Carrying a lower bound's operators from one geometry to the next: 4 electrons in 4 orbitals of the molecule CSC#N with its C3–N bond stretched to 2.40 Å

The molecule C₂H₃NS (SMILES CSC#N, with its heavy atoms numbered from the left), with its C3–N bond stretched from 1.15 to 2.40 Å. We keep 4 electrons in 4 localized RHF/cc-pVDZ orbitals, and freeze the other 34. Filled in the mean field: 1 = s(C3), 2 = π(C3–N). Empty: 3 = π*(C3–N), 4 = p(N).

Let a_p and b_p remove an up and a down electron from orbital p, and E_pq = a_p†a_q + b_p†b_q. Then H = Σ h_pq E_pq + ½ Σ (pq|rs) (E_pq E_rs − δ_qr E_ps) is defined by these rounded integrals, with h_pq = h_qp and (pq|rs) = (qp|rs) = (rs|pq). Any others are set to zero. That can drop small repulsion integrals, apart from their mean field, which we add to h. With that and the rounding, this H is only a model of the active space. Energies are in millihartree.
h11 = −1914, h22 = −1346, h33 = −1381, h44 = −1230, h12 = −1, h14 = 59, h23 = −180
(11|11) = 616, (11|22) = 367, (11|33) = 421, (11|44) = 295, (22|22) = 383, (22|33) = 402, (22|44) = 422, (33|33) = 439, (33|44) = 421, (44|44) = 715
(12|12) = 41, (13|13) = 54, (14|14) = 28, (23|23) = 189, (24|24) = 18, (34|34) = 19
(11|12) = 2, (11|14) = −69, (11|23) = 133, (22|14) = 4, (22|23) = −40, (33|14) = −10, (33|23) = −5, (44|14) = 67, (44|23) = −186
(12|13) = 46, (12|24) = −2, (12|34) = −13, (13|24) = −9, (13|34) = −9, (14|23) = −59, (24|34) = −15

E₀ is the lowest energy of this finite-basis H for 4 electrons with total spin 0. ⟨H⟩ is linear in the moments γ_pq = ⟨E_pq⟩ and Γ(pq|rs) = ⟨E_pq E_rs⟩ − δ_qr γ_ps, the spin-free one- and two-electron reduced density matrices (RDMs). As H is real, we can take the state to be real, with γ_pq = γ_qp and Γ(pq|rs) = Γ(rs|pq) = Γ(qp|sr). Minimizing ⟨H⟩ over all values of the moments that meet a chosen set of necessary conditions is a semidefinite program, and gives a lower bound (the variational 2-RDM method, or bootstrap).

Our operators are the excitations E_pq, the triplet excitations M_pq = √6 b_p†a_q, the singlet pairs S_pq = b_q a_p + b_p a_q, the triplet pairs T_pq = √6 a_q a_p, the hole pairs S† and T†, and c_p = √2 a_p and c†. The square roots only clear fractions. Averaging a state over all directions of its spin leaves γ and Γ unchanged, so we always do so, for trial states too. Then γ and Γ determine the averages of our operators' products. Normal ordering gives
⟨E_pq†E_rs⟩ = δ_pr γ_qs + Γ(qp|rs)
⟨M_pq†M_rs⟩ = 3δ_pr γ_qs − Γ(qp|rs) − 2Γ(qs|rp)
⟨S_pq†S_rs⟩ = Γ(pr|qs) + Γ(ps|qr)
⟨T_pq†T_rs⟩ = Γ(pr|qs) − Γ(ps|qr)
For holes, add 2δ_pq w_rs + 2δ_rs w_pq − δ_ps w_rq − δ_rq w_ps to each Γ(pq|rs), where w = δ − γ.

The N-representability conditions that we impose are:
- Sum rules, two for the number of electrons and one for the total spin: Σ γ_pp = 4, Σ_r Γ(pq|rr) = 3γ_pq and Σ_r Γ(pr|rq) = 0.
- Box bounds: 0 ≤ γ_pp ≤ 2, 0 ≤ Γ(pp|qq) ≤ 4, and any other γ is within ±1 and Γ within ±2.
- ⟨A†A⟩ ≥ 0 for each single operator A above.
- The square O†O has ⟨O†O⟩ ≥ 0 for every real combination O of the operators in a chosen basis, so that their moment matrix ⟨A†B⟩ is positive semidefinite. It has a block for each type of operator, and the constant 1 counts as type E. Complete blocks give the P (S, T), Q (S†, T†) and G (E, M) conditions.

This H is small enough to diagonalize, so we do that first. To make a trial state, we take the main kets of the exact lowest state, and optimize and round their amplitudes. This trial state, which we don't normalize, gives an upper bound. In its kets, pq creates the singlet pair a_p†b_q† + a_q†b_p†, and pp creates a_p†b_p†.
ψ = 50|11 22⟩ − 30|11 33⟩ + 4|11 23⟩ + 3|14 22⟩ + 3|14 23⟩ + 2|13 24⟩ − |22 33⟩ − |22 44⟩
Its energy is U ≈ −4262.769, and its correlation energy, counted from its first ket, is 128. The orbitals hold 1.99, 1.47, 0.54 and 0.01 electrons, each rounded separately. By the gap we mean U minus the lower bound, and by a gain or loss a rise or fall of the lower bound. We also solve with complete blocks beforehand, and use that bound and E₀ to judge our progress and decide when to stop.

We start with the operators that come nearest to annihilating ψ, those whose ⟨A†A⟩ in ψ is under 0.2 times its average over all states with this number and spin:
Block E: E12, E13, E14, E24, E34, E44
Block M: all but M21, M23, M31, M32, M41, M42 and M43
Block S: S14, S23, S24, S34, S44
Block S†: S11†, S12†, S13†, S14†, S23†
Block T: all but T12 and T13
Block T†: all but T24† and T34†
Block c: c4
Block c†: c1†
The bound is then −5730.

At each step we look for single operators or small groups that would rule out the current minimizer, and shortlist them, mainly by cheap estimates that use ψ. We try each candidate by solving again, and keep the one that raises the bound most per operator. Those that we show or work through are picked afterwards: the winner, and a sample that favours large gains and violations. Choices are made before rounding, and ties or very near ties are broken arbitrarily. Gains, losses and computed bounds follow from the rounded gaps, so a very small gain or loss shows as zero. Moments, matrix entries, weights and other diagnostics are each rounded from unrounded values, so they can disagree in the last digits, or show as zero when small. Numbers are computed in floating point unless they are called proved. Proved bounds are rounded outwards, and the windows between them come from the printed numbers, as do percentages. By the minimizer we mean the optimal moments, taken near their analytic centre if they aren't unique.

In tables, O combines the new operators, and perhaps some already in the basis, so that its square has a negative average at the minimizer.

Steps 1 to 5, showing only what we keep:
step | gap | add | O | ⟨O†O⟩ | in ψ | gain
1 | 1467 | E23, E32 | E23 − 0.9 E14 + 0.9 E32 | −9.5 | 0.12 | 853
2 | 614 | S22† | S11† + S22† | −7.9 | 1.1 | 187
3 | 427 | S33†, S44† | S11† + S44† + 0.9 S33† | −20 | 6.1 | 229
4 | 197.5 | T13 | T34 + 0.8 T13 | −3.7 | 1.0 | 87.7
5 | 109.8 | S33 | S23 + S33 | −4.4 | 0.79 | 47.6

The dual solution is a certificate: it writes ⟨H⟩ as the bound plus nonnegative terms, such as weighted squares. A term's slack is its value in ψ, so the slacks add up to the gap and show where the bound, or ψ, falls short. In a tight certificate, an operator's square can therefore have a large weight only if the operator nearly annihilates ψ. A certificate's split into squares isn't unique, so squares that we quote in different places can come from different splits.

Step 6. The gap is 62.2. We try 24 candidates, and show 7.
Slack in each block or other part of the certificate, leaving out any that rounds to zero: box bounds 35, E 7, S 9, S† 7, T 4.
Terms with most slack, taking at most one from each block: 18(2 − Γ(13|24)) has 35; the square of S23 + 0.87 S33 + 0.26 S44 − 0.24 S14 + … with weight 15 has 9.
(a) The minimizer has Γ(13|24) = 2 (0.03 in ψ; coefficient −18 in ⟨H⟩, counting every term with this moment). For A = S12† and B = S34†,
⟨A†A⟩ = 2 − γ11 − γ22 + Γ(11|22) + Γ(12|21) = 0.07
⟨A†B⟩ = Γ(13|24) + Γ(14|23) = 2.56, ⟨B†B⟩ = 2 − γ33 − γ44 + Γ(33|44) + Γ(34|43) = 1.69
So O = A − 0.7B has ⟨O†O⟩ = −2.7, against 0.53 in ψ.
Adding S34† would constrain Γ(13|24), whose box-bound term has slack 35. It gains 32.2.
(b) The minimizer has Γ(13|24) = 2 (0.03 in ψ; coefficient −18 in ⟨H⟩), γ22 = 1.46, γ44 = 0.30, Γ(11|44) = 0.44, Γ(14|23) = 0.56, Γ(14|41) = −0.06, Γ(22|33) = 0.08 and Γ(23|32) = 0.08. For O = M14 + 0.6 M32,
⟨O†O⟩ = [3γ44 − 2Γ(11|44) − Γ(14|41)] + 0.36[3γ22 − 2Γ(22|33) − Γ(23|32)] − 1.2[2Γ(13|24) + Γ(14|23)] = 0.08 + 1.49 − 5.47 = −3.90, against 1.4 in ψ.
Adding M32 would constrain Γ(13|24), whose box-bound term has slack 35. It gains 37.1.
Gains from other candidates: E31 → 24.3; E42 → 35.1; S12 → 26.3; S22 → 8.2; T12 → 6.6.
We keep M32, which moves an electron from π(C3–N) to π*(C3–N) and flips its spin. To see why M14 and M32 go together, note that M14|13 24⟩ = −M32|11 22⟩. These kets have amplitudes 2 and 50 in ψ, so they cancel in M14 + 0.04 M32. Its square averages to 0.0018 in ψ, against 0.0086 for M14 alone. The new certificate has M32 in the square of M14 − 0.26 M22 − 0.23 M44 + 0.1 M32 + …, with weight 46, and its cross terms with M32 supply all of the coefficient −18 of Γ(13|24) in ⟨H⟩.

Steps 7 to 11, showing only what we keep:
step | gap | add | O | ⟨O†O⟩ | in ψ | gain
7 | 25.08 | S22 | S33 + 0.8 S44 + 0.7 S22 | −1.3 | 0.04 | 6.68
8 | 18.40 | T12 | T24 + 0.7 T12 | −1.4 | 1.8 | 3.71
9 | 14.69 | S34† | S12† − 0.3 S34† | −0.065 | 0.060 | 4.10
10 | 10.59 | E33 | E23 − 0.9 E44 + 0.7 E32 − 0.4 E14 + 0.3 E33 | −0.051 | 0.075 | 2.59
11 | 8.00 | E41 | E23 − 0.8 E14 + 0.7 E32 − 0.7 E44 − 0.1 E41 | −0.022 | 0.039 | 1.70

With 13 operators added, the gap is 6.30. We stop here, and accept this gap against the 4.32 that complete blocks would leave. We try removing each operator in turn, and drop 16 that add little. We keep these, with a gap of 6.53:
Block E: E12, E13, E14, E23, E24, E32, E33, E41, E44
Block M: M12, M13, M14, M22, M33
Block S: S14, S22, S23, S33, S44
Block S†: all but S24†
Block T: all but T14 and T23

The sum-of-squares certificate for the conditions that we chose, rounded to rational numbers and verified in exact arithmetic, proves E₀ ≥ −4269.31. These are some of its main squares:
weight | operator | slack
114 | E23 − 0.89 E44 + 0.68 E32 − 0.58 E14 + … | 3.0
74 | T24 − 0.51 T34 − 0.18 T13 + 0.07 T12 | 0.9
10 | S33 + 0.61 S22 + 0.51 S44 − 0.14 S14 | 0.1
4.3 | S23† − 0.96 S22† − 0.4 S33† − 0.39 S14† + … | 0.2
Note that E23|11 33⟩ = E32|11 22⟩. These kets have amplitudes −30 and 50 in ψ, so they cancel in E23 + 0.6 E32. Its square averages to 0.041 in ψ, against 0.54 for E23 alone.
Note that T24|14 23⟩ = −T13|11 33⟩. These kets have amplitudes 3 and −30 in ψ, so they cancel in T24 − 0.1 T13. Its square averages to 0.021 in ψ, against 0.033 for T24 alone.
Note that S33|11 33⟩ = S22|11 22⟩. These kets have amplitudes −30 and 50 in ψ, so they cancel in S33 + 0.6 S22. Its square averages to 0.009 in ψ, against 1.0 for S33 alone.

With the trial state, we have proved −4269.31 ≤ E₀ ≤ −4262.76, a window of 6.55, or 5.1% of ψ's correlation energy. Our earlier diagonalization gave E₀ ≈ −4263.59, so the lower bound is off by 5.72 and the upper by 0.83.

The next geometry: one C–N σ and one π bond of the molecule CSC#N with its C3–N bond stretched to 1.75 Å. The orbitals are now 1 = σ(C3–N), 2 = π(C3–N), 3 = π*(C3–N), 4 = σ*(C3–N). We number each geometry's orbitals to match the last as well as we can, by their names, integrals and mean-field density, and carry each operator over by those numbers. H now has these integrals:
h11 = −2169, h22 = −1652, h33 = −1456, h44 = −1500, h12 = −3, h13 = −3, h14 = −133, h23 = −81, h24 = −3, h34 = −2
(11|11) = 598, (11|22) = 457, (11|33) = 451, (11|44) = 555, (22|22) = 436, (22|33) = 402, (22|44) = 424, (33|33) = 562, (33|44) = 538, (44|44) = 636
(12|12) = 59, (13|13) = 22, (14|14) = 148, (23|23) = 129, (24|24) = 22, (34|34) = 33
(11|12) = 3, (11|14) = 50, (11|23) = 24, (11|34) = 3, (22|14) = 52, (22|23) = 51, (22|34) = 3, (33|12) = 5, (33|14) = −75, (33|23) = −98, (33|34) = 2, (44|12) = 5, (44|14) = −62, (44|23) = −64, (44|24) = −2, (44|34) = 2
(12|13) = 18, (12|14) = −3, (12|23) = −3, (12|24) = 20, (12|34) = 31, (13|24) = 21, (13|34) = −3, (14|23) = 109, (14|24) = 2, (23|24) = 2

As before, we first diagonalize H, solve with complete blocks, and make a trial state:
ψ = 200|11 22⟩ − 49|11 33⟩ − 24|11 23⟩ − 18|22 44⟩ − 11|14 23⟩ + 7|12 34⟩ − 7|14 33⟩ − 4|11 44⟩ + 4|33 44⟩ − 2|23 44⟩
Its energy is U ≈ −4975.458, and its correlation energy, counted from its first ket, is 77. The orbitals hold 1.96, 1.84, 0.16 and 0.04 electrons.

With the same 32 operators, the bound is −5023.7 and the gap is 48.2. This is what removing some of them would lose, for the last H and for this one:
operator | loss before | loss now
E12 | 0.32 | 11.8
E24 | 15.98 | 54.9
E41 | 2.00 | 62.4
M13 | 0.15 | 1.7
S14 | 0.93 | 1.4
S22 | 7.77 | 3.8
S14† | 58.9 | 2.1
T12 | 7.30 | 0.4
T34 | 58.0 | 0.5

Step 1. The gap is 48.2. We try 32 candidates, and show 9.
Slack by part: box bounds 6.0, single operators 0.6, E 10.8, M 2.7, S 1.9, S† 21.4, T 4.8.
Terms with most slack: the square of S23† + 0.44 S14† − 0.36 S33† − 0.34 S11† + … with weight 46 has 13; the square of E14 + 0.55 E23 − 0.4 E33 − 0.32 E44 + … with weight 225 has 9; 6.0(1 + γ34) has 6.
(a) The minimizer has γ34 = −1 (0.00 in ψ; coefficient −4 in ⟨H⟩) and Γ(22|34) = 0.98 (0.00 in ψ; coefficient 6 in ⟨H⟩). For A = S23† and B = S24†,
⟨A†A⟩ = 2 − γ22 − γ33 + Γ(22|33) + Γ(23|32) = 0.36
⟨A†B⟩ = −γ34 + Γ(22|34) + Γ(23|42) = 2.96, ⟨B†B⟩ = 2 − γ22 − γ44 + Γ(22|44) + Γ(24|42) = 0.37
So O = A − B has ⟨O†O⟩ = −5.2, against 0.22 in ψ.
Adding S24† gains 21.9.
(b) The minimizer has Γ(14|22) = −0.59 (0.03 in ψ; coefficient 104 in ⟨H⟩) and Γ(22|23) = −0.49 (−0.21 in ψ; coefficient 102 in ⟨H⟩). For A = E14, B = E23, C = E22 and D = E32,
⟨A†A⟩ = γ44 + Γ(14|41) = 0.22
⟨A†B⟩ = Γ(14|32) = −0.03, ⟨B†B⟩ = γ33 + Γ(23|32) = 0.56
⟨A†C⟩ = Γ(14|22) = −0.59, ⟨B†C⟩ = γ23 + Γ(22|23) = −0.80, ⟨C†C⟩ = γ22 + Γ(22|22) = 3.04
⟨A†D⟩ = Γ(14|23) = −0.21, ⟨B†D⟩ = Γ(23|23) = −0.50, ⟨C†D⟩ = Γ(22|23) = −0.49, ⟨D†D⟩ = γ22 + Γ(23|32) = 1.80
So O = A + 0.8B + 0.5C + 0.4D has ⟨O†O⟩ = −0.34, against 0.71 in ψ.
Adding E22 gains 28.2.
Gains from other candidates: E11 → 26.9; E43 → 20.5; M23 → 10.2; M41 → 3.1; M43 → 15.7; S34 → 6.0; T14 → 6.1.
We keep E22, which counts the electrons in π(C3–N).

Step 2. The gap is 20.04. We try 31 candidates, and show 11.
Slack by part: box bounds 6.0, single operators 1.1, E 4.4, M 1.8, S 1.0, S† 4.1, T 1.6.
Terms with most slack: the square of E14 + 0.55 E23 − 0.34 E33 − 0.33 E44 + … with weight 225 has 3.3; 3.1(1 + γ34) has 3.1; 1.4(2 + Γ(11|34)) has 2.9.
(a) The minimizer has Γ(23|42) = 1.01 (0.00 in ψ; coefficient 4 in ⟨H⟩), Γ(22|34) = 1.01 (0.00 in ψ; coefficient 6 in ⟨H⟩), γ22 = 1.76, γ33 = 0.24, Γ(22|22) = 1.69, Γ(33|44) = 0.01 and Γ(34|43) = −0.01. For O = M22 + 0.9 M43,
⟨O†O⟩ = [3γ22 − 3Γ(22|22)] + 0.81[3γ33 − 2Γ(33|44) − Γ(34|43)] − 1.8[Γ(22|34) + 2Γ(23|42)] = 0.21 + 0.58 − 5.45 = −4.66, against 0.48 in ψ.
Adding M43 gains 6.31.
(b) The minimizer has Γ(23|42) = 1.01 (0.00 in ψ; coefficient 4 in ⟨H⟩) and Γ(22|34) = 1.01 (0.00 in ψ; coefficient 6 in ⟨H⟩). For A = S23† and B = S24†,
⟨A†A⟩ = 2 − γ22 − γ33 + Γ(22|33) + Γ(23|32) = 0.09
⟨A†B⟩ = −γ34 + Γ(22|34) + Γ(23|42) = 3.02, ⟨B†B⟩ = 2 − γ22 − γ44 + Γ(22|44) + Γ(24|42) = 0.24
So O = A − B has ⟨O†O⟩ = −5.7, against 0.22 in ψ.
Adding S24† gains 12.09.
(c) The minimizer has Γ(34|44) = −1.19 (0.00 in ψ; coefficient 4 in ⟨H⟩), γ34 = −1 (0.00 in ψ; coefficient −4 in ⟨H⟩), γ44 = 0.07 and Γ(44|44) = 0.06. For O = E43 + E44,
⟨O†O⟩ = [γ33 + Γ(34|43)] + [γ44 + Γ(44|44)] + 2[γ34 + Γ(34|44)] = 0.23 + 0.13 − 4.38 = −4.02, against 0.22 in ψ.
Adding E43 gains 9.16.
Gains from other candidates: the constant, E34 and E43 → 11.63; E11, E34 and E43 → 11.63; E21 → 1.40; M34 → 5.99; M41 → 1.29; S24 → 6.05; T14 → 6.35; c3 and c4 → 5.22.
We keep S24†, which puts a singlet pair into π(C3–N) and σ*(C3–N).

Step 3. The gap is 7.95. We try 29 candidates, and show 9.
Slack by part: single operators 0.8, E 2.9, M 0.2, S 0.4, S† 2.9, T 0.8.
(a) The minimizer has Γ(24|24) = −0.069 (−0.036 in ψ; coefficient 22 in ⟨H⟩), Γ(14|14) = −0.215 (−0.16 in ψ; coefficient 148 in ⟨H⟩), Γ(34|34) = 0.003 (0.009 in ψ; coefficient 33 in ⟨H⟩), Γ(11|11) = 1.92, Γ(12|12) = 0.02, Γ(13|13) = −0.04, Γ(22|22) = 1.77, Γ(23|23) = −0.463, Γ(33|33) = 0.133 and Γ(44|44) = 0.025. For O = S44 + 0.7 S33 + 0.2 S22 + 0.1 S11,
⟨O†O⟩ = 2Γ(44|44) + 0.98Γ(33|33) + 0.08Γ(22|22) + 0.02Γ(11|11) + 2.8Γ(34|34) + 0.8Γ(24|24) + 0.4Γ(14|14) + 0.56Γ(23|23) + 0.28Γ(13|13) + 0.08Γ(12|12) = 0.360 (diagonal) − 0.402 (cross terms) = −0.042, against 0.0085 in ψ.
Adding S11 gains 0.36.
(b) The minimizer has Γ(12|43) = −0.043 (0.00 in ψ; coefficient 62 in ⟨H⟩), Γ(11|44) = 0.02, Γ(13|42) = 0.004, Γ(14|41) = 0.02, Γ(22|33) = 0.05 and Γ(23|32) = 0.05. For O = T14 + T23,
⟨O†O⟩ = [Γ(11|44) − Γ(14|41)] + [Γ(22|33) − Γ(23|32)] + 2[Γ(12|43) − Γ(13|42)] = 0.000 + 0.000 − 0.094 = −0.094, against 0.0077 in ψ.
Adding T14 and T23 gains 1.29, and separately they gain 0.10 and 0.02.
Gains from other candidates: the constant → 0.29; E11 → 0.29; E43 → 0.29; M34 → 0.02; S24 → 0.05; S34 → 0.04; T14† and T23† → 1.10.
We keep T14 and T23. Since T14 takes an electron from the nearly empty σ*(C3–N), it nearly annihilates ψ, and its square averages to only 0.0087 there. The new certificate has T14 in the square of T14 + 0.22 T23 + …, with weight 82, and its cross terms with T14 supply 37 of the coefficient 62 of Γ(12|43) in ⟨H⟩.

Steps 4 to 6, showing only what we keep:
step | gap | add | O | ⟨O†O⟩ | in ψ | gain
4 | 6.66 | 1 | E14 − 0.5 E23 + 0.44 E22 + 0.4 E33 + 0.06 E41 − 1 | −0.010 | 0.0058 | 0.54
5 | 6.12 | S11 | S44 + 0.9 S33 + 0.3 S22 + 0.1 S11 | −0.041 | 0.024 | 0.43
6 | 5.69 | E21, E31, E34 | E34 + 0.6 E21 − 0.1 E31 | −0.032 | 0.0051 | 0.79

With 9 operators added, the gap is 4.90. We stop here, and accept this gap against the 3.29 that complete blocks would leave. We try removing each operator in turn, and drop 9 that add little. We keep these, with a gap of 4.91:
Complete blocks: S†
Block E: all but E11, E42 and E43
Block S: all but S12, S13, S24 and S34
Block T: T14, T23

The sum-of-squares certificate for the conditions that we chose, rounded to rational numbers and verified in exact arithmetic, proves E₀ ≥ −4980.37. These are some of its main squares:
weight | operator | slack
303 | E14 + 0.32 E23 + 0.21 E32 − 0.17 E33 + … | 1.55
103 | S11† + 0.36 S14† + 0.15 S22† + 0.12 S44† + … | 0.33
87 | E23 − 0.33 E44 − 0.29 E33 + 0.28 + … | 0.80
46 | S22† + 0.7 S23† + 0.17 S14† + 0.17 S33† + … | 0.14
Note that E14|14 23⟩ = 2 E32|11 22⟩ and E14|12 34⟩ = −E32|11 22⟩. In ψ, |14 23⟩, |12 34⟩ and |11 22⟩ have amplitudes −11, 7 and 200, so they cancel in E14 + 0.14 E32. Its square averages to 0.025 in ψ, against 0.057 for E14 alone.

With the trial state, we have proved −4980.37 ≤ E₀ ≤ −4975.45, a window of 4.92, or 6.4% of ψ's correlation energy. Our earlier diagonalization gave E₀ ≈ −4975.81, so the lower bound is off by 4.56 and the upper by 0.36.

The next geometry: one C–N σ and one π bond of the molecule CSC#N. H now has these integrals:
h11 = −3178, h22 = −2128, h33 = −1737, h44 = −1342, h14 = 111, h23 = 92
(11|11) = 858, (11|22) = 599, (11|33) = 587, (11|44) = 768, (22|22) = 525, (22|33) = 529, (22|44) = 574, (33|33) = 562, (33|44) = 591, (44|44) = 745
(12|12) = 87, (13|13) = 32, (14|14) = 152, (23|23) = 152, (24|24) = 36, (34|34) = 50
(11|14) = −56, (11|23) = −36, (22|14) = −26, (22|23) = −27, (33|14) = −29, (33|23) = −28, (44|14) = −54, (44|23) = −33
(12|13) = −6, (12|24) = 3, (12|34) = 60, (13|24) = 32, (13|34) = −3, (14|23) = 115, (24|34) = 2

As before, we first diagonalize H, solve with complete blocks, and make a trial state:
ψ = 500|11 22⟩ − 78|11 33⟩ − 20|22 44⟩ − 12|14 23⟩ + 10|12 34⟩ − 7|11 44⟩ − 6|22 33⟩ + 5|33 44⟩
Its energy is U ≈ −7052.639, and its correlation energy, counted from its first ket, is 46. The orbitals hold 1.99, 1.95, 0.05 and 0.01 electrons.

With the same 32 operators, the bound is −7056.07 and the gap is 3.43. This is what removing some of them would lose, for the last H and for this one:
operator | loss before | loss now
E22 | 0.27 | 0.34
E24 | 1.41 | 0.64
E32 | 83.2 | 42.8
S11 | 0.40 | 0.58
S13† | 1.25 | 0.31
S22† | 7.79 | 3.13
S24† | 1.97 | 0.31
S34† | 13.68 | 7.85

Step 1. The gap is 3.43. We try 19 candidates, and show 9.
(a) For A = M12, B = M43 and C = M21,
⟨A†A⟩ = 3γ22 − 2Γ(11|22) − Γ(12|21) = 0.0048
⟨A†B⟩ = −Γ(12|34) − 2Γ(14|32) = −0.032, ⟨B†B⟩ = 3γ33 − 2Γ(33|44) − Γ(34|43) = 0.14
⟨A†C⟩ = −3Γ(12|12) = −0.021, ⟨B†C⟩ = −Γ(12|43) − 2Γ(13|42) = 0.00, ⟨C†C⟩ = 3γ11 − 2Γ(11|22) − Γ(12|21) = 0.14
So O = A + 0.2B + 0.1C has ⟨O†O⟩ = −0.0052, against 0.0072 in ψ.
Adding M12, M21 and M43 gains 0.18.
(b) The minimizer has Γ(24|24) = −0.08 (−0.03 in ψ; coefficient 36 in ⟨H⟩) and Γ(13|24) = −0.04 (0.01 in ψ; coefficient 64 in ⟨H⟩). For A = E24, B = E13 and C = E42,
⟨A†A⟩ = γ44 + Γ(24|42) = 0.0020
⟨A†B⟩ = Γ(13|42) = −0.0015, ⟨B†B⟩ = γ33 + Γ(13|31) = 0.003
⟨A†C⟩ = Γ(24|24) = −0.083, ⟨B†C⟩ = Γ(13|24) = −0.037, ⟨C†C⟩ = γ22 + Γ(24|42) = 1.94
So O = A + 0.6B + 0.05C has ⟨O†O⟩ = −0.0044, against 0.0031 in ψ.
Adding E42 gains 0.58.
(c) The minimizer has Γ(33|33) = 0.054 (0.048 in ψ). For A = M33 and B = M11,
⟨A†A⟩ = 3γ33 − 3Γ(33|33) = 0
⟨A†B⟩ = −Γ(11|33) − 2Γ(13|31) = 0.0070, ⟨B†B⟩ = 3γ11 − 3Γ(11|11) = 0.014
So O = A − 0.4B has ⟨O†O⟩ = −0.0034, against 0.015 in ψ.
Adding M11 and M33 gains 0.03.
Gains from other candidates: E43 → 0.51; M11 and M22 → 0.04; M12, M34 and M43 → 0.17; M14, M23 and M32 → 0.08; M33 and M44 → 0.03; S12 and S34 → 0.37.
We keep E42, which moves an electron from π(C3–N) to σ*(C3–N).

Step 2. The gap is 2.847. We try 10 candidates, and show 7.
Slack by part: single operators 0.29, E 1.26, S 0.07, S† 1.18, T 0.05.
Terms with most slack: the square of S13† − 0.16 S24† − 0.04 S12† + … with weight 220 has 0.8; the square of E14 + 0.43 E23 + 0.13 E32 − 0.16 + … with weight 589 has 0.33; the square of S24 with weight 94 has 0.30.
(a) The minimizer has Γ(34|43) = −0.003 (0.002 in ψ; coefficient 50 in ⟨H⟩) and Γ(13|24) = −0.019 (0.008 in ψ; coefficient 64 in ⟨H⟩). For A = S34 and B = S12,
⟨A†A⟩ = Γ(33|44) + Γ(34|43) = 0.0096
⟨A†B⟩ = Γ(13|24) + Γ(14|23) = −0.1436, ⟨B†B⟩ = Γ(11|22) + Γ(12|21) = 1.95
So O = A + 0.07B has ⟨O†O⟩ = −0.00095, against 0.00013 in ψ.
Adding S12 and S34 gains 0.031, though neither helps alone.
(b) The minimizer has Γ(13|24) = −0.019 (0.008 in ψ; coefficient 64 in ⟨H⟩) and Γ(12|34) = −0.019 (−0.024 in ψ; coefficient 120 in ⟨H⟩). For A = M14, B = M23, C = M32 and D = M41,
⟨A†A⟩ = 3γ44 − 2Γ(11|44) − Γ(14|41) = 0.020
⟨A†B⟩ = −2Γ(12|34) − Γ(14|32) = 0.012, ⟨B†B⟩ = 3γ33 − 2Γ(22|33) − Γ(23|32) = 0.151
⟨A†C⟩ = −2Γ(13|24) − Γ(14|23) = 0.162, ⟨B†C⟩ = −3Γ(23|23) = 0.926, ⟨C†C⟩ = 3γ22 − 2Γ(22|33) − Γ(23|32) = 5.83
⟨A†D⟩ = −3Γ(14|14) = 0.32, ⟨B†D⟩ = −2Γ(13|24) − Γ(14|23) = 0.16, ⟨C†D⟩ = −2Γ(12|34) − Γ(14|32) = 0.01, ⟨D†D⟩ = 3γ11 − 2Γ(11|44) − Γ(14|41) = 5.96
So O = A + B − 0.2C − 0.1D has ⟨O†O⟩ = −0.043, against 0.013 in ψ.
Adding M14, M23, M32 and M41 gains 1.434.
Gains from other candidates: E43 → 0.272; M12, M21, M34 and M43 → 0.199; M12, M21 and M43 → 0.049; M14, M32 and M41 → 0.083; S13 and S24 → 0.086.
We keep M14, M23, M32 and M41.

Step 3. The gap is 1.413. We try 6 candidates, and show 3.
Terms with most slack: the square of E34 + 0.47 E21 − 0.16 E12 + … with weight 323 has 0.47; the square of T23 + 0.44 T14 with weight 258 has 0.30.
The off-diagonal moments that lower the minimizer's energy most, relative to ψ, are Γ(14|14) = −0.087 (−0.081 in ψ; coefficient 152 in ⟨H⟩), Γ(23|23) = −0.307 (−0.303 in ψ; coefficient 152 in ⟨H⟩) and Γ(24|24) = −0.038 (−0.027 in ψ; coefficient 36 in ⟨H⟩).
add | O | ⟨O†O⟩ | in ψ | gain
E43 | E12 − 0.8 E34 + 0.5 E43 − 0.4 E21 | −0.010 | <0.0001 | 0.689
M21, M34, M43 | M34 + 0.2 M21 + 0.2 M43 | −0.0018 | 0.0086 | 0.025
M22 | M14 + 0.6 M23 − 0.2 M22 − 0.117 M32 − 0.056 M41 | −0.00026 | 0.00084 | 0.002
We keep E43, which moves an electron from π*(C3–N) to σ*(C3–N). Since E43 takes an electron from the nearly empty π*(C3–N), it nearly annihilates ψ, and its square averages to only 0.055 there. The new certificate has E43 in the square of E12 − 0.51 E34 + 0.48 E43 − 0.46 E13 + …, with weight 150.

With 6 operators added, the gap is 0.724. We stop here, and accept this gap against the 0.715 that complete blocks would leave. We try removing each operator in turn, and drop S14, S23, S13†, S14† and S24†, which add little. The gap is then 0.725.

The sum-of-squares certificate for the conditions that we chose, rounded to rational numbers and verified in exact arithmetic, proves E₀ ≥ −7053.364. These are some of its main squares:
weight | operator | slack
772 | E14 + 0.21 E23 + 0.1 E32 − 0.14 + … | 0.10
222 | E23 − 0.23 E33 − 0.22 E22 + 0.43 + … | 0.22
116 | M14 + 0.44 M23 − 0.09 M32 − 0.05 M41 | 0.02
58 | E22 + E33 − 2 + … | 0.07

With the trial state, we have proved −7053.364 ≤ E₀ ≤ −7052.639, a window of 0.725, or 1.6% of ψ's correlation energy. Our earlier diagonalization gave E₀ ≈ −7052.650, so the lower bound is off by 0.714 and the upper by 0.011.

Here is a summary, with the gap that each H has if we give it the final basis, or complete blocks:
C3–N in Å | gap at first | added | dropped | kept | gap then | with the final basis | with complete blocks
2.4 | 1467 | 13 | 16 | 32 | 6.53 | 18.62 | 4.32
1.75 | 48.2 | 9 | 9 | 32 | 4.91 | 7.70 | 3.29
1.15 | 3.43 | 6 | 5 | 33 | 0.725 | 0.725 | 0.715